Choosing operators to bound an ionization energy: one C–H σ bond and one C–N σ bond of dimethylamine with its N–C3 bond stretched to 2.00 Å

Dimethylamine (C₂H₇N, SMILES CNC, with its heavy atoms numbered from the left), with its N–C3 bond stretched from 1.45 to 2.00 Å. Bond lengths in Å: C3–H9 1.10. We keep 4 electrons in 4 localized RHF/def2-SVP orbitals, and freeze the other 22. Filled in the mean field: 1 = σ(C3–H9), 2 = σ(N–C3). Empty: 3 = σ*(N–C3), 4 = σ*(C3–H9).

Let a_p and b_p remove an up and a down electron from orbital p, and E_pq = a_p†a_q + b_p†b_q. Then H = Σ h_pq E_pq + ½ Σ (pq|rs) (E_pq E_rs − δ_qr E_ps) is defined by these rounded integrals, with h_pq = h_qp and (pq|rs) = (qp|rs) = (rs|pq). Any others are set to zero. That can drop small repulsion integrals, apart from their mean field, which we add to h. With that and the rounding, this H is only a model of the active space. Energies are in millihartree.
h11 = −2040, h22 = −1699, h33 = −1392, h44 = −1176, h12 = −73, h13 = 43, h14 = −124, h23 = 157, h24 = −35, h34 = 47
(11|11) = 697, (11|22) = 339, (11|33) = 388, (11|44) = 630, (22|22) = 548, (22|33) = 528, (22|44) = 339, (33|33) = 557, (33|44) = 391, (44|44) = 624
(12|12) = 14, (13|13) = 22, (14|14) = 151, (23|23) = 171, (24|24) = 13, (34|34) = 21
(11|12) = −2, (11|13) = 2, (11|14) = 3, (11|23) = −110, (11|24) = 26, (11|34) = −5, (22|12) = 22, (22|13) = −25, (22|14) = 65, (22|23) = 48, (22|24) = −4, (22|34) = −11, (33|12) = 17, (33|13) = −19, (33|14) = 88, (33|23) = 13, (33|24) = −5, (33|34) = −3, (44|12) = −4, (44|13) = 3, (44|14) = −5, (44|23) = −111, (44|24) = 21, (44|34) = 2
(12|13) = −17, (12|14) = 14, (12|23) = −5, (12|24) = 8, (12|34) = −12, (13|14) = −8, (13|24) = −11, (13|34) = 18, (14|23) = −39, (14|24) = −10, (14|34) = 7, (23|24) = −9, (23|34) = −9, (24|34) = −14

Let E₁ be the lowest energy of this finite-basis H for 4 electrons with total spin 0 (sector 1), and E₂ that for 3 electrons with total spin 1/2 (sector 2), in the same orbitals. To bound E₂ − E₁ we need both energies from both sides. ⟨H⟩ is linear in the moments γ_pq = ⟨E_pq⟩ and Γ(pq|rs) = ⟨E_pq E_rs⟩ − δ_qr γ_ps, the spin-free one- and two-electron reduced density matrices (RDMs). As H is real, we can take the state to be real, with γ_pq = γ_qp and Γ(pq|rs) = Γ(rs|pq) = Γ(qp|sr). Minimizing ⟨H⟩ over all values of the moments that meet a chosen set of necessary conditions is a semidefinite program, and gives a lower bound (the variational 2-RDM method, or bootstrap).

Our operators are the excitations E_pq, the triplet excitations M_pq = √6 b_p†a_q, the singlet pairs S_pq = b_q a_p + b_p a_q, the triplet pairs T_pq = √6 a_q a_p, the hole pairs S† and T†, and c_p = √2 a_p and c†. The square roots only clear fractions. Averaging a state over all directions of its spin leaves γ and Γ unchanged, so we always do so, for trial states too. Then γ and Γ determine the averages of our operators' products. Normal ordering gives
⟨E_pq†E_rs⟩ = δ_pr γ_qs + Γ(qp|rs)
⟨M_pq†M_rs⟩ = 3δ_pr γ_qs − Γ(qp|rs) − 2Γ(qs|rp)
⟨S_pq†S_rs⟩ = Γ(pr|qs) + Γ(ps|qr)
⟨T_pq†T_rs⟩ = Γ(pr|qs) − Γ(ps|qr)
For holes, add 2δ_pq w_rs + 2δ_rs w_pq − δ_ps w_rq − δ_rq w_ps to each Γ(pq|rs), where w = δ − γ.

The N-representability conditions that we impose are:
- Sum rules, two for the number of electrons and one for the total spin: in sector 1, Σ γ_pp = 4, Σ_r Γ(pq|rr) = 3γ_pq and Σ_r Γ(pr|rq) = 0, and in sector 2, Σ γ_pp = 3, Σ_r Γ(pq|rr) = 2γ_pq and Σ Γ(pq|qp) = 0.
- Box bounds: 0 ≤ γ_pp ≤ 2, 0 ≤ Γ(pp|qq) ≤ 4, and any other γ is within ±1 and Γ within ±2.
- ⟨A†A⟩ ≥ 0 for each single operator A above.
- The square O†O has ⟨O†O⟩ ≥ 0 for every real combination O of the operators in a chosen basis, so that their moment matrix ⟨A†B⟩ is positive semidefinite. It has a block for each type of operator, and the constant 1 counts as type E. Complete blocks give the P (S, T), Q (S†, T†) and G (E, M) conditions.

This H is small enough to diagonalize, so we do that first. To make a trial state for each sector, we take the main kets of its exact lowest state, and optimize and round their amplitudes. Each trial state, which we don't normalize, gives an upper bound. In its kets, pq creates the singlet pair a_p†b_q† + a_q†b_p†, pp creates a_p†b_p†, and a lone p creates a_p†.
ψ₁ = 200|11 22⟩ − 41|11 33⟩ − 18|22 44⟩ + 4|33 44⟩ − 3|11 23⟩ − 3|12 34⟩ + 2|11 34⟩ − 2|12 44⟩ + 2|14 23⟩ − 2|22 33⟩ − |12 33⟩ + |22 34⟩
Its energy is U₁ ≈ −4956.807, and its correlation energy, counted from its first ket, is 52. The orbitals hold 1.98, 1.92, 0.08 and 0.02 electrons.

ψ₂ = 200|11 2⟩ − 57|22 1⟩ + 27|11 3⟩ − 16|44 2⟩ − 14|13 2⟩ + 12|14 2⟩ + 9|33 1⟩ + 7|14 3⟩ − 4|22 3⟩ − 4|33 2⟩ − 3|11 4⟩ + 3|22 4⟩ + 3|34 2⟩ + 2|13 4⟩
Its energy is U₂ ≈ −4465.558, and its correlation energy, counted from the determinant of its most occupied natural orbitals, is 19.4. The orbitals hold 1.90, 1.05, 0.03 and 0.02 electrons. We also solve each sector with complete blocks beforehand, and use those bounds and the exact energies to decide when to stop.

Each sector's gap is its U minus its lower bound, a gain is a rise of that bound, and the window on E₂ − E₁ is the sum of the two gaps. We use one basis for both sectors. We start with the operators that come nearest to annihilating ψ₁:
Block E: E12, E13, E14, E24, E34, E44
Block M: all but M21, M23, M31, M32, M41, M42 and M43
Block S: S14, S23, S24, S34, S44
Block S†: S11†, S12†, S13†, S14†, S23†
Block T: all but T12 and T13
Block T†: all but T24† and T34†
Block c: c3, c4
Block c†: c1†, c2†
The bounds are then −6557 and −6299.

At each step we look for single operators or groups of up to three that would rule out either sector's minimizer, and shortlist them by cheap estimates that use the trial states. We try each candidate by solving both sectors again, and keep the one that narrows the window most per operator. Those that we show or work through are picked afterwards: the winner, the best for each sector alone, and a sample that favours the better ones. We give each with the lowest eigenvalue that its block would have at each sector's minimizer. It can gain only where that is negative. Choices are made before rounding, and ties or very near ties are broken arbitrarily. Gains, losses and computed bounds follow from the rounded gaps, so a very small gain or loss shows as zero. Moments, matrix entries, weights and other diagnostics are each rounded from unrounded values, so they can disagree in the last digits, or show as zero when small. Numbers are computed in floating point unless they are called proved. Proved bounds are rounded outwards, and their differences come from the printed numbers. By the minimizer we mean the optimal moments, taken near their analytic centre if they aren't unique.

The dual solution is a certificate: it writes ⟨H⟩ as the bound plus nonnegative terms, such as weighted squares. A term's slack is its value in ψ, so the slacks add up to the gap and show where the bound, or ψ, falls short. In a tight certificate, an operator's square can therefore have a large weight only if the operator nearly annihilates ψ. A certificate's split into squares isn't unique, so squares that we quote in different places can come from different splits.

Step 1. The gaps are 1600 and 1833. We try 21 candidates, and show 7.
Sector 2. Terms with most slack, taking at most one from each block: 171(2 + Γ(23|23)) has 338; 151(2 + Γ(14|14)) has 281; 78(2 − Γ(14|32)) has 155.
The minimizer in sector 2 has Γ(14|34) = −2 (0.01 in ψ₂; coefficient 14 in ⟨H⟩, counting every term with this moment) and Γ(13|14) = 2 (0.03 in ψ₂; coefficient −16 in ⟨H⟩). For A = M41, B = M13 and C = M34,
⟨A†A⟩ = 3γ11 − 2Γ(11|44) − Γ(14|41) = 5.04
⟨A†B⟩ = −3Γ(13|14) = −6, ⟨B†B⟩ = 3γ33 − 2Γ(11|33) − Γ(13|31) = 0.17
⟨A†C⟩ = −3Γ(14|34) = 6, ⟨B†C⟩ = −3Γ(13|43) = 0.01, ⟨C†C⟩ = 3γ44 − 2Γ(33|44) − Γ(34|43) = 0.12
So O = A + 0.9B − 0.9C has ⟨O†O⟩ = −16, against 5.6 in ψ₂.
add | eigenvalue in sector 1 | in sector 2 | gain in sector 1 | in sector 2
E23, E32, E41 | −6.9 | −6.9 | 1079 | 1127
E23, E41 | −5.9 | −5.9 | 777 | 809
M23 | −13 | −14 | 264 | 372
M41 | −11 | −11 | 436 | 451
S11 | −5.5 | −6.0 | 371 | 438
S11, S22 | −8.7 | −10 | 512 | 663
S12 | −4.8 | −5.1 | 129 | 130
We keep M41, which moves an electron from σ(C3–H9) to σ*(C3–H9) and flips its spin. The new certificate in sector 2 has M41 in the square of M14 − 0.49 M41 + 0.39 M44 − 0.21 M33 + …, with weight 52, and its cross terms with M41 supply all of the coefficient 151 of Γ(14|14) in ⟨H⟩.

Step 2. The gaps are 1164 and 1382. We try 20 candidates, and show 7.
Sector 2. Slack in each block or other part of the certificate, leaving out any that rounds to zero: box bounds 1257, single operators 6, M 63, S 5, S† 14, T 2, T† 12, c 1, c† 22.
The minimizer in sector 2 has Γ(14|33) = −1.91 (0.01 in ψ₂; coefficient 176 in ⟨H⟩) and Γ(14|23) = 2 (0.06 in ψ₂; coefficient −78 in ⟨H⟩). For A = E33, B = E14 and C = E32,
⟨A†A⟩ = γ33 + Γ(33|33) = 0.17
⟨A†B⟩ = Γ(14|33) = −1.91, ⟨B†B⟩ = γ44 + Γ(14|41) = 0.23
⟨A†C⟩ = γ23 + Γ(23|33) = 2.27, ⟨B†C⟩ = Γ(14|23) = 2, ⟨C†C⟩ = γ22 + Γ(23|32) = 1.15
So O = A + 0.9B − 0.9C has ⟨O†O⟩ = −9.5, against 0.63 in ψ₂.
add | eigenvalue 1 | eigenvalue 2 | gain 1 | gain 2
E32 | −2.1 | −2.3 | 164 | 160
E32, E33 | −3.8 | −4.0 | 307 | 384
M23 | −14 | −14 | 328 | 451
M43 | −9.0 | −8.8 | 290 | 301
S33 | −6.9 | −6.3 | 215 | 185
S33† | −4.0 | −3.0 | 104 | 57
S34† | −3.4 | −3.3 | 126 | 135
We keep M23, which moves an electron from σ*(N–C3) to σ(N–C3) and flips its spin. To see why M23 and M22 go together, note that M23|11 3⟩ = M22|11 2⟩. These kets have amplitudes 27 and 200 in ψ₂, so they cancel in M23 − 0.14 M22. Its square averages to 0.027 in ψ₂, against 0.079 for M23 alone. The new certificate in sector 2 has M23 in the square of M23 + 0.56 M13 − 0.28 M22 − 0.27 M11 + …, with weight 56, and its cross terms with M23 supply 92 of the coefficient 96 of Γ(22|23) in ⟨H⟩.

Step 3. The gaps are 836 and 931. We try 22 candidates, and show 7.
Sector 2. Terms with most slack: 171(2 + Γ(23|23)) has 338; 66(2 − Γ(14|32)) has 131.
The minimizer in sector 2 has Γ(23|24) = 2 (0.01 in ψ₂; coefficient −18 in ⟨H⟩), γ22 = 1.11, γ44 = 0.18, Γ(22|33) = 0.00, Γ(22|44) = 0.18, Γ(23|32) = 0.00 and Γ(24|42) = −0.07. For O = M24 + 0.8 M32,
⟨O†O⟩ = [3γ44 − 2Γ(22|44) − Γ(24|42)] + 0.64[3γ22 − 2Γ(22|33) − Γ(23|32)] − 4.8Γ(23|24) = 0.25 + 2.13 − 9.60 = −7.22, against 2.0 in ψ₂.
add | eigenvalue 1 | eigenvalue 2 | gain 1 | gain 2
E22, E23, E32 | −5.1 | −4.4 | 615 | 671
M21 | −7.7 | −6.3 | 237 | 219
M31 | −5.1 | −6.1 | 203 | 211
M32 | −7.4 | −6.9 | 330 | 331
S22 | −4.7 | −5.4 | 63 | 91
S24† | −1.4 | −0.88 | 201 | 60
T12 | −2.8 | −2.9 | 119 | 138
We keep M32, which moves an electron from σ(N–C3) to σ*(N–C3) and flips its spin. The new certificate in sector 2 has M32 in the square of M23 − 0.54 M33 − 0.48 M32 + 0.26 M12 + …, with weight 59, and its cross terms with M32 supply all of the coefficient 171 of Γ(23|23) in ⟨H⟩.

Step 4. The gaps are 506 and 600. We try 22 candidates, and show 7.
The minimizer in sector 2 has Γ(34|34) = −2 (0.00 in ψ₂; coefficient 21 in ⟨H⟩), γ33 = 0.24, γ44 = 0.17, Γ(33|44) = 0.16 and Γ(34|43) = 0.00. For O = M34 − M43,
⟨O†O⟩ = [3γ44 − 2Γ(33|44) − Γ(34|43)] + [3γ33 − 2Γ(33|44) − Γ(34|43)] + 6Γ(34|34) = 0.19 + 0.40 − 12.00 = −11.41, against 0.2 in ψ₂.
add | eigenvalue 1 | eigenvalue 2 | gain 1 | gain 2
E22, E23, E41 | −3.4 | −3.8 | 310 | 345
E23 | −1.9 | −1.8 | 126 | 124
E23, E32, E41 | −3.6 | −3.8 | 263 | 269
E43 | −2.3 | −2.1 | 164 | 87
M42 | −5.2 | −6.0 | 205 | 207
M43 | −7.4 | −7.0 | 249 | 227
S11, S22, S33 | −7.4 | −8.2 | 142 | 245
We keep M43, which moves an electron from σ*(N–C3) to σ*(C3–H9) and flips its spin.

Step 5. The gaps are 256.5 and 373. We try 18 candidates, and show 6.
The minimizer in sector 2 has Γ(13|13) = −2 (−0.04 in ψ₂; coefficient 22 in ⟨H⟩), γ11 = 1.32, γ33 = 0.38, Γ(11|33) = 0.21 and Γ(13|31) = 0.03. For O = M13 − 0.8 M31,
⟨O†O⟩ = [3γ33 − 2Γ(11|33) − Γ(13|31)] + 0.64[3γ11 − 2Γ(11|33) − Γ(13|31)] + 4.8Γ(13|13) = 0.69 + 2.25 − 9.60 = −6.66, against 3.4 in ψ₂.
add | eigenvalue 1 | eigenvalue 2 | gain 1 | gain 2
E21 | −1.9 | −1.3 | 26.9 | 27
M31 | −4.5 | −5.3 | 149.2 | 160
M42 | −4.6 | −5.2 | 130.8 | 143
S11, S22, S33 | −5.0 | −6.5 | 99.5 | 220
S22†, S33†, S44† | −6.3 | −6.4 | 109.2 | 129
T12 | −1.2 | −2.2 | 73.4 | 99
We keep M31, which moves an electron from σ(C3–H9) to σ*(N–C3) and flips its spin.

Step 6. The gaps are 107.3 and 212.5. We try 18 candidates, and show 7.
Sector 1. Terms with most slack: 14(2 + Γ(12|12)) has 28; 13(2 + Γ(24|24)) has 26.
Sector 2. Terms with most slack: the square of M23 + 0.97 M14 − 0.78 M34 + 0.76 M24 + … with weight 24 has 66; 14(2 + Γ(12|12)) has 28.
The minimizer in sector 1 has Γ(12|12) = −2 (0.00 in ψ₁; coefficient 14 in ⟨H⟩), γ11 = 1.90, γ22 = 1.88 and Γ(12|21) = −1.82. For O = E12 + E21,
⟨O†O⟩ = [γ22 + Γ(12|21)] + [γ11 + Γ(12|21)] + 2Γ(12|12) = 0.06 + 0.08 − 4.00 = −3.86, against 0.11 in ψ₁.
add | eigenvalue 1 | eigenvalue 2 | gain 1 | gain 2
E21 | −1.9 | −1.3 | 27.9 | 23.5
E32 | −0.20 | −0.34 | 7.8 | 17.5
M42 | −3.9 | −4.7 | 37.7 | 57.8
S11, S22 | −3.7 | −5.5 | 38.0 | 131.0
S22 | −2.5 | −3.8 | 24.3 | 67.5
S33 | −0.052 | −0.012 | 1.3 | 0.6
S22† | −3.9 | −3.9 | 30.2 | 51.8
We keep M42, which moves an electron from σ(N–C3) to σ*(C3–H9) and flips its spin.

Step 7. The gaps are 69.6 and 154.7. We try 22 candidates, and show 8.
Sector 1. Terms with most slack: 14(2 + Γ(12|12)) has 28; the square of M14 + 0.72 M12 + 0.55 M23 + 0.27 M13 + … with weight 67 has 16.
Sector 2. Terms with most slack: the square of M23 + 0.9 M14 − 0.47 M34 − 0.47 M33 + … with weight 46 has 54; 14(2 + Γ(12|12)) has 28.
The minimizer in sector 1 has Γ(23|23) = −0.45 (−0.39 in ψ₁; coefficient 171 in ⟨H⟩), Γ(33|33) = 0.065 (0.081 in ψ₁) and Γ(22|22) = 1.84. For O = S33 + 0.2 S22,
⟨O†O⟩ = 2Γ(33|33) + 0.08Γ(22|22) + 0.8Γ(23|23) = 0.130 + 0.147 − 0.360 = −0.083, against 0.0007 in ψ₁.
add | eigenvalue 1 | eigenvalue 2 | gain 1 | gain 2
E33 | −0.012 | −0.10 | 0.2 | 2.4
M21 | −6.0 | −5.4 | 29.9 | 53.8
S11, S22, S33 | −1.0 | −3.4 | 30.5 | 126.9
S22, S33 | −0.088 | −1.1 | 5.1 | 76.3
S22† | −3.9 | −3.9 | 31.4 | 52.8
S33† | −0.041 | −0.085 | 3.4 | 2.9
S34† | −0.0022 | −0.047 | 0.3 | 1.2
T34† | −0.020 | −0.19 | 0.2 | 1.9
We keep S22†, which puts a singlet pair into σ(N–C3). Note that S22†|11 3⟩ = −2 S23†|11 2⟩. These kets have amplitudes 27 and 200 in ψ₂, so they cancel in S22† + 0.27 S23†. Its square averages to 0.011 in ψ₂, against 0.079 for S22† alone. The new certificate in sector 2 has S22† in the square of S22† + 0.62 S23† + 0.44 S13† + 0.11 S11† + …, with weight 33, and its cross terms with S22† supply all of the coefficient 14 of Γ(12|12) in ⟨H⟩.

Step 8. The gaps are 38.2 and 101.9. We try 24 candidates, and show 9.
The minimizer in sector 2 has Γ(14|32) = 0.41 (0.01 in ψ₂; coefficient −78 in ⟨H⟩), Γ(14|23) = 0.47 (0.06 in ψ₂; coefficient −78 in ⟨H⟩), Γ(23|23) = −0.43 (−0.02 in ψ₂; coefficient 171 in ⟨H⟩), γ22 = 1.10, γ33 = 0.24, γ44 = 0.12, Γ(14|41) = 0.00 and Γ(23|32) = −0.01. For O = E14 − 0.9 E23 − 0.5 E32,
⟨O†O⟩ = [γ44 + Γ(14|41)] + 0.81[γ33 + Γ(23|32)] + 0.25[γ22 + Γ(23|32)] − 1.8Γ(14|32) − Γ(14|23) + 0.9Γ(23|23) = 0.12 + 0.19 + 0.27 − 0.74 − 0.47 − 0.39 = −1.02, against 0.21 in ψ₂.
add | eigenvalue 1 | eigenvalue 2 | gain 1 | gain 2
E23 | 0.031 | −0.27 | 0.0 | 8.5
E23, E32 | −0.24 | −0.51 | 11.9 | 25.4
E23, E32, E41 | −0.42 | −0.72 | 17.9 | 27.2
E23, E41 | −0.20 | −0.42 | 11.4 | 15.7
E32 | −0.12 | −0.12 | 3.3 | 4.2
E42 | −0.041 | −0.18 | 0.3 | 4.9
M21 | −0.20 | −0.56 | 2.2 | 13.3
S11 | −0.055 | −0.36 | 2.5 | 30.5
S33† | −0.12 | −0.11 | 2.8 | 4.3
We keep S11, which takes a singlet pair from σ(C3–H9).

Step 9. The gaps are 35.7 and 71.4. We try 22 candidates, and show 9.
Sector 2. Slack by part: M 58, S 8, S† 4, T 1.
Sector 2. Terms with most slack: the square of M23 − 0.38 M32 + 0.28 M14 − 0.21 M33 + … with weight 70 has 37.
The minimizer in sector 1 has Γ(14|23) = 0.70 (0.07 in ψ₁; coefficient −78 in ⟨H⟩), γ11 = 1.94, γ33 = 0.10, Γ(14|41) = 0.00 and Γ(23|32) = 0.00. For O = E23 − 0.3 E41,
⟨O†O⟩ = [γ33 + Γ(23|32)] + 0.09[γ11 + Γ(14|41)] − 0.6Γ(14|23) = 0.100 + 0.175 − 0.420 = −0.145, against 0.22 in ψ₁.
add | eigenvalue 1 | eigenvalue 2 | gain 1 | gain 2
E23 | 0.013 | −0.31 | 0.0 | 12.8
E23, E41 | −0.23 | −0.41 | 11.9 | 21.1
E32 | −0.17 | −0.16 | 8.1 | 4.8
E43 | −0.043 | −0.10 | 1.1 | 1.9
M21 | −0.17 | −0.23 | 1.9 | 4.8
S22 | −0.00043 | −0.29 | 0.0 | 12.8
S22, S33 | −0.012 | −0.61 | 0.3 | 48.9
S44† | −0.072 | −0.031 | 1.3 | 1.4
T13 | −0.056 | −0.66 | 0.7 | 18.3
We keep S22 and S33. The new certificate in sector 2 has S22 in the square of S23 + 0.77 S33 + 0.45 S22 − 0.11 S34 + …, with weight 107, and its cross terms with S22 supply 150 of the coefficient 171 of Γ(23|23) in ⟨H⟩.

Step 10. The gaps are 35.4 and 22.51. We try 21 candidates, and show 10.
The minimizer in sector 2 has Γ(13|24) = −0.32 (−0.01 in ψ₂; coefficient −22 in ⟨H⟩), γ22 = 1.10, γ33 = 0.058, Γ(13|31) = −0.034 and Γ(24|42) = 0.00. For O = E13 + 0.3 E42,
⟨O†O⟩ = [γ33 + Γ(13|31)] + 0.09[γ22 + Γ(24|42)] + 0.6Γ(13|24) = 0.024 + 0.099 − 0.192 = −0.069, against 0.11 in ψ₂.
add | eigenvalue 1 | eigenvalue 2 | gain 1 | gain 2
E23, E32, E41 | −0.46 | −0.25 | 22.9 | 11.33
E23, E41 | −0.23 | −0.13 | 12.4 | 7.25
E31 | −0.062 | −0.019 | 2.0 | 0.33
E32 | −0.18 | −0.13 | 9.1 | 6.40
E42 | −0.062 | −0.079 | 2.0 | 2.56
E43 | −0.045 | −0.012 | 1.4 | 0.17
M21 | −0.17 | −0.073 | 1.8 | 2.35
S12 | −0.0011 | −0.12 | 0.1 | 4.57
S34† | −0.0072 | −0.010 | 0.1 | 0.28
T13 | −0.060 | −0.10 | 1.1 | 2.11
We keep E32, which moves an electron from σ(N–C3) to σ*(N–C3).

Step 11. The gaps are 26.30 and 16.11. We try 24 candidates, and show 10.
The minimizer in sector 1 has Γ(14|23) = 0.34 (0.07 in ψ₁; coefficient −78 in ⟨H⟩), Γ(14|14) = −0.33 (−0.18 in ψ₁; coefficient 151 in ⟨H⟩), γ11 = 1.94, γ22 = 1.90, γ44 = 0.062, Γ(14|32) = 0.05, Γ(14|41) = 0.001 and Γ(23|32) = 0.00. For O = E14 − 0.2 E32 + 0.2 E41,
⟨O†O⟩ = [γ44 + Γ(14|41)] + 0.04[γ22 + Γ(23|32)] + 0.04[γ11 + Γ(14|41)] − 0.4Γ(14|23) + 0.4Γ(14|14) − 0.08Γ(14|32) = 0.063 + 0.076 + 0.078 − 0.136 − 0.132 − 0.004 = −0.055, against 0.078 in ψ₁.
add | eigenvalue 1 | eigenvalue 2 | gain 1 | gain 2
E11 | −0.0014 | −0.015 | 0.14 | 0.21
E21, E22 | −0.020 | −0.044 | 0.79 | 1.65
E23, E41 | −0.22 | −0.067 | 13.77 | 4.93
E41 | −0.057 | −0.020 | 8.80 | 2.21
M21 | −0.10 | −0.087 | 2.08 | 1.27
S12 | −0.0064 | −0.10 | 0.23 | 3.33
S13 | −0.0022 | −0.029 | 0.10 | 2.38
S33† | −0.11 | −0.016 | 6.33 | 0.60
T12 | −0.012 | −0.028 | 0.13 | 0.66
T34† | −0.012 | 0.066 | 0.13 | 0.00
We keep E41, which moves an electron from σ(C3–H9) to σ*(C3–H9). Note that E14|22 44⟩ = E41|11 22⟩. These kets have amplitudes −18 and 200 in ψ₁, so they cancel in E14 + 0.09 E41. Its square averages to 0.0026 in ψ₁, against 0.019 for E14 alone. The new certificate in sector 1 has E41 in the square of E14 + 0.15 E41 + 0.1 E12 − 0.09 E32 + …, with weight 265, and its cross terms with E41 supply 78 of the coefficient 151 of Γ(14|14) in ⟨H⟩.

Step 12. The gaps are 17.50 and 13.90. We try 24 candidates, and show 7.
Sector 2. Terms with most slack: the square of M12 + 0.89 M13 + 0.59 M44 + 0.34 M22 + … with weight 39 has 2.9; the square of S44 − 0.9 S14 − 0.62 S34 + 0.39 S33 + … with weight 93 has 2.1.
The minimizer in sector 2 has Γ(12|22) = 0.286 (0.25 in ψ₂; coefficient 44 in ⟨H⟩), Γ(22|23) = −0.036 (−0.018 in ψ₂; coefficient 96 in ⟨H⟩), Γ(13|22) = −0.088 (−0.110 in ψ₂; coefficient −50 in ⟨H⟩), Γ(11|22) = 1.92, Γ(12|21) = −0.96, Γ(12|23) = 0.069, Γ(22|22) = 0.187, Γ(22|33) = 0.011 and Γ(23|32) = 0.010. For O = S23 + 0.8 S22 − 0.5 S12,
⟨O†O⟩ = [Γ(22|33) + Γ(23|32)] + 1.28Γ(22|22) + 0.25[Γ(11|22) + Γ(12|21)] + 3.2Γ(22|23) − [Γ(12|23) + Γ(13|22)] − 1.6Γ(12|22) = 0.021 + 0.239 + 0.240 − 0.115 + 0.019 − 0.458 = −0.054, against 0.028 in ψ₂.
add | eigenvalue 1 | eigenvalue 2 | gain 1 | gain 2
E23 | −0.10 | −0.050 | 4.97 | 2.72
E31 | −0.0039 | −0.0015 | 0.34 | 0.05
M21 | −0.089 | −0.10 | 1.67 | 1.65
S12 | −0.0063 | −0.093 | 0.25 | 3.21
S24†, S33†, S44† | −0.14 | −0.053 | 7.81 | 2.78
S33† | −0.10 | −0.016 | 5.74 | 0.57
T12 | −0.00050 | −0.020 | 0.01 | 0.47
We keep E23, which moves an electron from σ*(N–C3) to σ(N–C3). Note that E23|11 33⟩ = E32|11 22⟩. These kets have amplitudes −41 and 200 in ψ₁, so they cancel in E23 + 0.2 E32. Its square averages to 0.0036 in ψ₁, against 0.084 for E23 alone. The new certificate in sector 1 has E23 in the square of E23 − 0.71 E14 − 0.25 E44 + 0.24 E32 + …, with weight 70, and its cross terms with E23 supply 34 of the coefficient 171 of Γ(23|23) in ⟨H⟩.

Step 13. The gaps are 12.53 and 11.18. We try 23 candidates, and show 11.
The minimizer in sector 2 has Γ(11|12) = 0.320 (0.26 in ψ₂; coefficient −4 in ⟨H⟩), γ12 = 0.306 (0.26 in ψ₂; coefficient −146 in ⟨H⟩), Γ(12|21) = −0.974 (−0.966 in ψ₂; coefficient 14 in ⟨H⟩), γ11 = 1.86, γ22 = 1.063 and Γ(11|11) = 1.75. For O = E12 − 0.2 E11,
⟨O†O⟩ = [γ22 + Γ(12|21)] + 0.04[γ11 + Γ(11|11)] − 0.4[γ12 + Γ(11|12)] = 0.0890 + 0.1444 − 0.2504 = −0.0170, against 0.027 in ψ₂.
add | eigenvalue 1 | eigenvalue 2 | gain 1 | gain 2
1 | −0.0010 | −0.023 | 0.07 | 1.28
E11 | −0.00075 | −0.031 | 0.07 | 1.59
E31 | −0.00038 | −0.0038 | 0.01 | 0.12
E33 | −0.0081 | −0.00041 | 0.28 | 0.02
S12 | −0.0074 | −0.10 | 0.59 | 3.35
S33† | −0.091 | −0.017 | 3.69 | 0.58
S33†, S34†, S44† | −0.13 | −0.043 | 5.69 | 2.66
S33†, S44† | −0.12 | −0.038 | 5.03 | 1.98
S44† | −0.070 | −0.025 | 3.57 | 1.49
T12 | −0.00032 | −0.0054 | 0.01 | 0.22
T13 | −0.010 | −0.014 | 0.68 | 0.68
We keep S44†, which puts a singlet pair into σ*(C3–H9). Note that S11†|22 44⟩ = S44†|11 22⟩. These kets have amplitudes −18 and 200 in ψ₁, so they cancel in S11† + 0.09 S44†. Its square averages to 0.00060 in ψ₁, against 0.033 for S11† alone. The new certificate in sector 1 has S44† in the square of S11† − 0.38 S14† − 0.19 S12† + 0.11 S44† + …, with weight 101, and its cross terms with S44† supply 45 of the coefficient 151 of Γ(14|14) in ⟨H⟩.

Step 14. The gaps are 8.96 and 9.69. We try 22 candidates, and show 7.
Sector 1. Terms with most slack: the square of M12 + 0.93 M13 − 0.61 M34 − 0.59 M24 + … with weight 25 has 3.0; the square of E14 − 0.56 E23 + 0.19 E12 − 0.18 E32 + … with weight 120 has 0.7; the square of S44 + 0.57 S33 − 0.48 S14 + 0.42 S24 + … with weight 66 has 0.7.
The minimizer in sector 2 has Γ(12|22) = 0.288 (0.25 in ψ₂; coefficient 44 in ⟨H⟩), Γ(11|11) = 1.77, Γ(11|12) = 0.31, Γ(11|22) = 1.93, Γ(12|12) = −0.02, Γ(12|21) = −0.98 and Γ(22|22) = 0.161. For O = S22 − 0.7 S12 + 0.1 S11,
⟨O†O⟩ = 2Γ(22|22) + 0.49[Γ(11|22) + Γ(12|21)] + 0.02Γ(11|11) − 2.8Γ(12|22) + 0.4Γ(12|12) − 0.28Γ(11|12) = 0.322 + 0.466 + 0.035 − 0.806 − 0.008 − 0.087 = −0.078, against 0.023 in ψ₂.
add | eigenvalue 1 | eigenvalue 2 | gain 1 | gain 2
E21, E22 | −0.041 | −0.045 | 1.65 | 2.71
E22 | −0.0013 | −0.018 | 0.12 | 1.08
M21 | −0.065 | −0.086 | 0.87 | 2.40
S12 | −0.012 | −0.10 | 0.38 | 3.20
S24† | −0.054 | −0.015 | 0.91 | 0.36
S34† | −0.0059 | −0.013 | 0.43 | 0.22
T24† | −0.031 | −0.031 | 1.63 | 0.36
We keep S12, which takes a singlet pair from σ(C3–H9) and σ(N–C3).

Step 15. The gaps are 8.58 and 6.49. We try 20 candidates, and show 9.
Sector 2. Slack by part: E 1.3, M 2.3, S 1.5, S† 1.1, T 0.3.
Sector 2. Terms with most slack: the square of M33 − 0.99 M43 + 0.56 M12 − 0.37 M14 + … with weight 23 has 1.2; the square of E14 − 0.75 E23 − 0.3 E13 + 0.23 E44 + … with weight 99 has 1.1.
The minimizer in sector 2 has Γ(12|43) = 0.005 (0.001 in ψ₂; coefficient −24 in ⟨H⟩) and Γ(14|41) = 0.0091 (0.0076 in ψ₂; coefficient 151 in ⟨H⟩). For A = T14, B = T23 and C = T12,
⟨A†A⟩ = Γ(11|44) − Γ(14|41) = 0.00007
⟨A†B⟩ = Γ(12|43) − Γ(13|42) = −0.0006, ⟨B†B⟩ = Γ(22|33) − Γ(23|32) = 0.012
⟨A†C⟩ = Γ(11|24) − Γ(12|41) = −0.038, ⟨B†C⟩ = Γ(12|23) − Γ(13|22) = 0.14, ⟨C†C⟩ = Γ(11|22) − Γ(12|21) = 2.92
So O = A − 0.2B + 0.02C has ⟨O†O⟩ = −0.00068, against 0.00057 in ψ₂.
add | eigenvalue 1 | eigenvalue 2 | gain 1 | gain 2
1 | −0.00092 | −0.024 | 0.05 | 1.87
E11 | −0.00079 | −0.032 | 0.04 | 2.01
E21 | −0.035 | −0.0025 | 1.51 | 0.22
S13 | −0.015 | −0.028 | 1.00 | 1.34
S24†, S34† | −0.048 | −0.022 | 0.88 | 0.78
S33†, S34† | −0.058 | −0.025 | 2.06 | 0.64
S34† | −0.0061 | −0.0027 | 0.38 | 0.01
T12 | −0.00019 | −0.00083 | 0.01 | 0.04
T24† | −0.031 | 0.0063 | 1.83 | 0.00
We keep S13, which takes a singlet pair from σ(C3–H9) and σ*(N–C3). Since S13 takes an electron from the nearly empty σ*(N–C3), it nearly annihilates ψ₂, and its square averages to only 0.036 there. The new certificate in sector 2 has S13 in the square of S13 + 0.49 S24 + 0.32 S34 − 0.21 S12 + …, with weight 80, and its cross terms with S13 supply −34 of the coefficient −220 of Γ(11|23) in ⟨H⟩.

Step 16. The gaps are 7.58 and 5.15. We try 19 candidates, and show 10.
The minimizer in sector 1 has Γ(12|34) = 0.050 (0.022 in ψ₁; coefficient −24 in ⟨H⟩) and Γ(14|32) = −0.036 (−0.019 in ψ₁; coefficient −78 in ⟨H⟩). For A = T23, B = T24 and C = T13,
⟨A†A⟩ = Γ(22|33) − Γ(23|32) = 0.002
⟨A†B⟩ = Γ(22|34) − Γ(23|42) = −0.005, ⟨B†B⟩ = Γ(22|44) − Γ(24|42) = 0.035
⟨A†C⟩ = Γ(12|33) − Γ(13|32) = 0.024, ⟨B†C⟩ = Γ(12|34) − Γ(14|32) = 0.086, ⟨C†C⟩ = Γ(11|33) − Γ(13|31) = 0.23
So O = A + 0.9B − 0.4C has ⟨O†O⟩ = −0.023, against 0.046 in ψ₁.
add | eigenvalue 1 | eigenvalue 2 | gain 1 | gain 2
E11 | −0.00040 | −0.018 | 0.03 | 1.39
E22 | −0.00059 | −0.011 | 0.06 | 1.01
E31 | −0.0010 | −0.0032 | 0.11 | 0.17
E33 | −0.0037 | −0.00032 | 0.17 | 0.01
E42 | −0.0016 | −0.000078 | 0.13 | 0.00
M21 | −0.069 | −0.027 | 0.54 | 0.95
S24†, S33† | −0.082 | −0.015 | 2.46 | 0.50
S33† | −0.050 | −0.010 | 1.37 | 0.24
T12, T13 | −0.019 | −0.026 | 1.25 | 1.01
T13 | −0.019 | −0.015 | 1.24 | 0.45
We keep T13, which takes a triplet pair from σ(C3–H9) and σ*(N–C3).

Step 17. The gaps are 6.34 and 4.70. We try 19 candidates, and show 8.
The minimizer in sector 1 has Γ(22|22) = 1.895 (1.914 in ψ₁) and Γ(13|13) = −0.08 (−0.02 in ψ₁; coefficient 22 in ⟨H⟩). For A = S22†, B = S11† and C = S33†,
⟨A†A⟩ = 4 − 4γ22 + 2Γ(22|22) = 0.154
⟨A†B⟩ = 2Γ(12|12) = −0.004, ⟨B†B⟩ = 4 − 4γ11 + 2Γ(11|11) = 0.04
⟨A†C⟩ = 2Γ(23|23) = −0.81, ⟨B†C⟩ = 2Γ(13|13) = −0.17, ⟨C†C⟩ = 4 − 4γ33 + 2Γ(33|33) = 3.81
So O = A + 0.6B + 0.2C has ⟨O†O⟩ = −0.049, against 0.013 in ψ₁.
add | eigenvalue 1 | eigenvalue 2 | gain 1 | gain 2
E11 | −0.00023 | −0.012 | 0.01 | 1.27
E33 | −0.0027 | −0.00029 | 0.16 | 0.02
M21 | −0.051 | −0.026 | 0.27 | 0.73
S24†, S33† | −0.074 | −0.014 | 2.30 | 0.39
S33† | −0.051 | −0.0081 | 1.80 | 0.23
S34† | −0.0010 | −0.0024 | 0.03 | 0.09
T24†, T34† | −0.00016 | 0.015 | 0.01 | 0.00
T34† | −0.000017 | 0.040 | 0.00 | 0.00
We keep S33†, which puts a singlet pair into σ*(N–C3).

Step 18. The gaps are 4.54 and 4.47. We try 15 candidates, and show 8.
Sector 1. Terms with most slack: the square of S34 − 0.48 S24 + 0.41 S23 − 0.29 S33 + … with weight 71 has 1.1; the square of T14 − 0.85 T23 − 0.47 T24 − 0.28 T34 + … with weight 86 has 0.8; the square of E14 + 0.17 E12 − 0.17 E23 + 0.11 E41 + … with weight 331 has 0.5.
Sector 1. The off-diagonal moments that lower the minimizer's energy most, relative to ψ₁, are Γ(14|33) = −0.023 (−0.001 in ψ₁; coefficient 176 in ⟨H⟩), Γ(11|24) = −0.05 (0.00 in ψ₁; coefficient 52 in ⟨H⟩) and Γ(14|22) = −0.021 (−0.001 in ψ₁; coefficient 130 in ⟨H⟩).
Sector 2. Slack by part: E 0.68, M 1.39, S 1.34, S† 0.88, T 0.18.
Sector 2. Terms with most slack: the square of S14 − 0.31 S44 − 0.28 S13 − 0.23 S24 + … with weight 165 has 0.8; the square of S11† − 0.31 S12† − 0.11 S13† − 0.11 S23† + … with weight 85 has 0.7; the square of M14 − 0.93 M44 + 0.92 M13 + 0.89 M43 + … with weight 18 has 0.7.
The minimizer in sector 1 has Γ(12|14) = −0.046 (0.00 in ψ₁; coefficient 28 in ⟨H⟩), Γ(12|34) = 0.047 (0.022 in ψ₁; coefficient −24 in ⟨H⟩), γ11 = 1.977, γ44 = 0.023, Γ(12|21) = −1.897, Γ(14|41) = 0.000, Γ(14|43) = 0.000 and Γ(34|43) = −0.008. For O = E34 − 0.8 E14 − 0.8 E21,
⟨O†O⟩ = [γ44 + Γ(34|43)] + 0.64[γ44 + Γ(14|41)] + 0.64[γ11 + Γ(12|21)] − 1.6Γ(14|43) − 1.6Γ(12|34) + 1.28Γ(12|14) = 0.015 + 0.015 + 0.051 + 0.000 − 0.075 − 0.059 = −0.053, against 0.050 in ψ₁.
add | eigenvalue 1 | eigenvalue 2 | gain 1 | gain 2
1 | −0.0015 | −0.010 | 0.07 | 1.13
E11 | −0.0015 | −0.013 | 0.07 | 1.27
E21 | −0.033 | −0.0013 | 0.98 | 0.07
E21, E22 | −0.033 | −0.019 | 1.12 | 1.22
E33 | −0.0034 | −0.00031 | 0.22 | 0.02
E42 | −0.00063 | −0.000001 | 0.03 | 0.00
M21 | −0.062 | −0.026 | 0.39 | 0.61
S24† | −0.058 | −0.0089 | 0.50 | 0.16
We keep E11, which counts the electrons in σ(C3–H9).

Step 19. The gaps are 4.47 and 3.20. We try 15 candidates, and show 6.
Sector 1. Slack by part: E 0.60, M 0.49, S 1.75, S† 0.46, T 0.95, T† 0.22.
The minimizer in sector 1 has Γ(12|14) = −0.045 (0.00 in ψ₁; coefficient 28 in ⟨H⟩), γ11 = 1.977, γ22 = 1.911, γ44 = 0.023, Γ(11|11) = 1.973, Γ(22|44) = 0.024 and Γ(24|42) = −0.011. For O = S11† + 0.8 S24†,
⟨O†O⟩ = [4 − 4γ11 + 2Γ(11|11)] + 0.64[2 − γ22 − γ44 + Γ(22|44) + Γ(24|42)] + 3.2Γ(12|14) = 0.038 + 0.051 − 0.144 = −0.055, against 0.085 in ψ₁.
add | eigenvalue 1 | eigenvalue 2 | gain 1 | gain 2
E21 | −0.032 | −0.0036 | 1.04 | 0.29
E22 | −0.0035 | −0.00012 | 0.24 | 0.01
E33 | −0.0033 | −0.00042 | 0.22 | 0.02
M21 | −0.059 | −0.018 | 0.36 | 0.51
S24† | −0.056 | −0.0036 | 0.47 | 0.05
T12 | −0.0015 | −0.010 | 0.08 | 0.26
We keep E21, which moves an electron from σ(C3–H9) to σ(N–C3). Since E21 puts an electron into the nearly full σ(N–C3), it nearly annihilates ψ₁, and its square averages to only 0.084 there. The new certificate in sector 1 has E21 in the square of E34 − 0.52 E21 − 0.49 E14 − 0.49 E24 + …, with weight 47, and its cross terms with E21 supply 24 of the coefficient 28 of Γ(12|14) in ⟨H⟩.

Step 20. The gaps are 3.43 and 2.909. We try 11 candidates, and show 9.
Sector 2. Slack by part: E 0.49, M 0.63, S 0.73, S† 0.88, T 0.18.
Sector 2. Terms with most slack: the square of S11† − 0.33 S12† − 0.26 S22† − 0.18 S23† + … with weight 55 has 0.5; the square of M13 − 0.8 M33 − 0.64 M14 − 0.61 M44 + … with weight 27 has 0.5; the square of E14 − 0.18 E34 − 0.11 E23 + 0.1 E12 + … with weight 339 has 0.40.
The minimizer in sector 1 has Γ(11|14) = −0.012 (−0.001 in ψ₁; coefficient 6 in ⟨H⟩) and γ14 = −0.010 (−0.001 in ψ₁; coefficient −248 in ⟨H⟩). For A = E14, B = E11, C = E22 and D = E41,
⟨A†A⟩ = γ44 + Γ(14|41) = 0.02222
⟨A†B⟩ = γ14 + Γ(11|14) = −0.0220, ⟨B†B⟩ = γ11 + Γ(11|11) = 3.954
⟨A†C⟩ = Γ(14|22) = 0.0064, ⟨B†C⟩ = Γ(11|22) = 3.7966, ⟨C†C⟩ = γ22 + Γ(22|22) = 3.821
⟨A†D⟩ = Γ(14|14) = −0.1906, ⟨B†D⟩ = Γ(11|14) = −0.012, ⟨C†D⟩ = Γ(14|22) = 0.006, ⟨D†D⟩ = γ11 + Γ(14|41) = 1.978
So O = A + 0.2B − 0.2C + 0.1D has ⟨O†O⟩ = −0.00093, against 0.010 in ψ₁.
add | eigenvalue 1 | eigenvalue 2 | gain 1 | gain 2
1 | −0.0012 | −0.00076 | 0.39 | 0.029
E22 | −0.0048 | −0.0043 | 0.39 | 0.086
E31 | −0.00076 | −0.0018 | 0.10 | 0.115
E33 | −0.0054 | −0.00038 | 0.41 | 0.033
E42 | −0.00087 | −0.00028 | 0.09 | 0.009
M21 | −0.00043 | −0.012 | 0.01 | 0.367
S34† | −0.0027 | −0.0048 | 0.08 | 0.215
T12 | −0.00035 | −0.0079 | 0.02 | 0.267
T34† | −0.00035 | 0.039 | 0.02 | 0.000
We keep E22, which counts the electrons in σ(N–C3). The new certificate in sector 1 has E22 in the square of E14 − 0.54 E23 − 0.15 E32 − 0.07 E22 + …, with weight 178, and its cross terms with E22 supply 17 of the coefficient 96 of Γ(22|23) in ⟨H⟩.

Step 21. The gaps are 3.04 and 2.823. We try 11 candidates, and show 8.
The minimizer in sector 1 has γ44 = 0.0217 (0.0186 in ψ₁). For A = E11, B = E44 and C = 1,
⟨A†A⟩ = γ11 + Γ(11|11) = 3.9546
⟨A†B⟩ = Γ(11|44) = 0.0019, ⟨B†B⟩ = γ44 + Γ(44|44) = 0.0406
⟨A†C⟩ = γ11 = 1.97853, ⟨B†C⟩ = γ44 = 0.02173, ⟨C†C⟩ = 1
So O = A + B − 2C has ⟨O†O⟩ = −0.0020, against 0.00085 in ψ₁.
add | eigenvalue 1 | eigenvalue 2 | gain 1 | gain 2
1 | −0.0012 | −0.00029 | 0.47 | 0.031
E33 | −0.0038 | −0.00038 | 0.47 | 0.031
E43 | −0.0056 | −0.00014 | 0.25 | 0.027
M21 | −0.000075 | −0.010 | 0.00 | 0.320
S24† | −0.00079 | −0.0014 | 0.06 | 0.065
S34† | −0.0033 | −0.0036 | 0.12 | 0.166
T12 | −0.00032 | −0.0090 | 0.02 | 0.284
T24†, T34† | −0.00032 | 0.011 | 0.02 | 0.000
We keep the constant.

Step 22. The gaps are 2.567 and 2.792. We try 9 candidates, and show 7.
Sector 1. Slack by part: E 1.20, M 0.36, S 0.35, S† 0.19, T 0.38, T† 0.09.
The minimizer in sector 1 has γ44 = 0.0208 (0.0186 in ψ₁). For A = T14†, B = T23† and C = T34†,
⟨A†A⟩ = 6 − 3γ11 − 3γ44 + Γ(11|44) − Γ(14|41) = 0.00029
⟨A†B⟩ = Γ(12|43) − Γ(13|42) = −0.00080, ⟨B†B⟩ = 6 − 3γ22 − 3γ33 + Γ(22|33) − Γ(23|32) = 0.0024
⟨A†C⟩ = −3γ13 + Γ(13|44) − Γ(14|43) = −0.029, ⟨B†C⟩ = 3γ24 + Γ(23|34) − Γ(24|33) = −0.047, ⟨C†C⟩ = 6 − 3γ33 − 3γ44 + Γ(33|44) − Γ(34|43) = 5.70
So O = A + 0.4B + 0.01C has ⟨O†O⟩ = −0.00035, against 0.0033 in ψ₁.
add | eigenvalue 1 | eigenvalue 2 | gain 1 | gain 2
E31 | −0.00034 | −0.0038 | 0.044 | 0.162
E43 | −0.0079 | −0.00015 | 0.953 | 0.026
M21 | −0.00023 | −0.0092 | 0.010 | 0.295
S34† | −0.0014 | −0.0037 | 0.035 | 0.156
T12 | −0.00068 | −0.0088 | 0.045 | 0.277
T24†, T34† | −0.00068 | 0.011 | 0.045 | 0.000
T34† | −0.00033 | 0.037 | 0.015 | 0.000
We keep E43, which moves an electron from σ*(N–C3) to σ*(C3–H9). The new certificate in sector 1 has E43 in the square of E44 + 0.98 E11 + 0.17 E43 − 0.16 E23 − 1.94 + …, with weight 276, and its cross terms with E43 supply −15 of the coefficient −18 of Γ(23|34) in ⟨H⟩.

Step 23. The gaps are 1.614 and 2.766. We try 7 candidates, and show 6.
The minimizer in sector 2 has Γ(11|33) = 0.038 (0.046 in ψ₂) and Γ(13|31) = −0.005 (−0.011 in ψ₂; coefficient 22 in ⟨H⟩). For A = T14, B = T13 and C = T12,
⟨A†A⟩ = Γ(11|44) − Γ(14|41) = 0.0004
⟨A†B⟩ = Γ(11|34) − Γ(13|41) = −0.0041, ⟨B†B⟩ = Γ(11|33) − Γ(13|31) = 0.042
⟨A†C⟩ = Γ(11|24) − Γ(12|41) = −0.074, ⟨B†C⟩ = Γ(11|23) − Γ(12|31) = 0.350, ⟨C†C⟩ = Γ(11|22) − Γ(12|21) = 2.90
So O = A − 0.8B + 0.1C has ⟨O†O⟩ = −0.0080, against 0.0089 in ψ₂.
add | eigenvalue 1 | eigenvalue 2 | gain 1 | gain 2
E42 | −0.00048 | −0.0029 | 0.118 | 0.231
M21 | −0.00029 | −0.0093 | 0.020 | 0.312
S24† | −0.00064 | −0.00086 | 0.023 | 0.044
S34† | −0.00068 | −0.0038 | 0.010 | 0.171
T12 | −0.00033 | −0.0084 | 0.015 | 0.267
T24†, T34† | −0.00033 | 0.011 | 0.015 | 0.000
We keep E42, which moves an electron from σ(N–C3) to σ*(C3–H9).

With 24 operators added, the gaps are 1.496 and 2.535. We stop here, because little is left to gain in this way. Complete blocks would leave 1.421 and 1.906. This is what each of the earlier choices is now worth:
operators | loss in sector 1 if removed | in sector 2
M41 | 1.093 | 0.305
M23 | 0.588 | 0.082
M32 | 1.491 | 0.074
M43 | 0.013 | 0.176
M31 | 0.119 | 0.350
M42 | 0.029 | 0.064
S22† | 0.890 | 0.060
S11 | 0.531 | 1.47
S22, S33 | 1.282 | 14.85
E32 | 17.96 | 3.30
E41 | 8.41 | 2.32
E23 | 6.47 | 0.62
S44† | 0.268 | 0.81
S12 | 0.138 | 0.97
S13 | 0.026 | 0.358
T13 | 0.115 | 0.280
S33† | 0.821 | 0.086
E11 | 1.227 | 0.118
E21 | 1.391 | 0.364
E22 | 0.718 | 0.251
1 | 1.217 | 0.086
E43 | 0.863 | 0.200

The sum-of-squares certificate for the conditions that we chose, rounded to rational numbers and verified in exact arithmetic, proves E₁ ≥ −4958.303. These are some of its main squares:
weight | operator | slack
386 | E14 − 0.11 E23 + 0.1 E41 − 0.09 E24 + … | 0.22
294 | E44 + 0.98 E11 − 0.39 E23 − 1.96 + … | 0.33
152 | E23 + 0.21 E32 − 0.18 E12 − 0.16 E34 + … | 0.19
47 | S33 + 0.26 S44 + 0.2 S14 + 0.2 S22 + … | 0.07

The sum-of-squares certificate for the conditions that we chose, rounded to rational numbers and verified in exact arithmetic, proves E₂ ≥ −4468.094. These are some of its main squares:
weight | operator | slack
394 | E14 − 0.13 E23 − 0.12 E43 + 0.16 + … | 0.32
89 | S13 + 0.27 S44 − 0.21 S12 + 0.19 S34 + … | 0.13
42 | S24 − 0.8 S14 − 0.64 S22 − 0.32 S34 + … | 0.10
33 | E23 + 0.97 E22 + 0.74 E43 − 0.69 + … | 0.26

With the trial states, we have proved −4958.303 ≤ E₁ ≤ −4956.806 and −4468.094 ≤ E₂ ≤ −4465.558, and so 488.712 ≤ E₂ − E₁ ≤ 492.745. In particular, sector 1 is the lower. This holds for this rounded H, and is not a bound for the real molecule. Our earlier diagonalization gave E₂ − E₁ ≈ 491.280.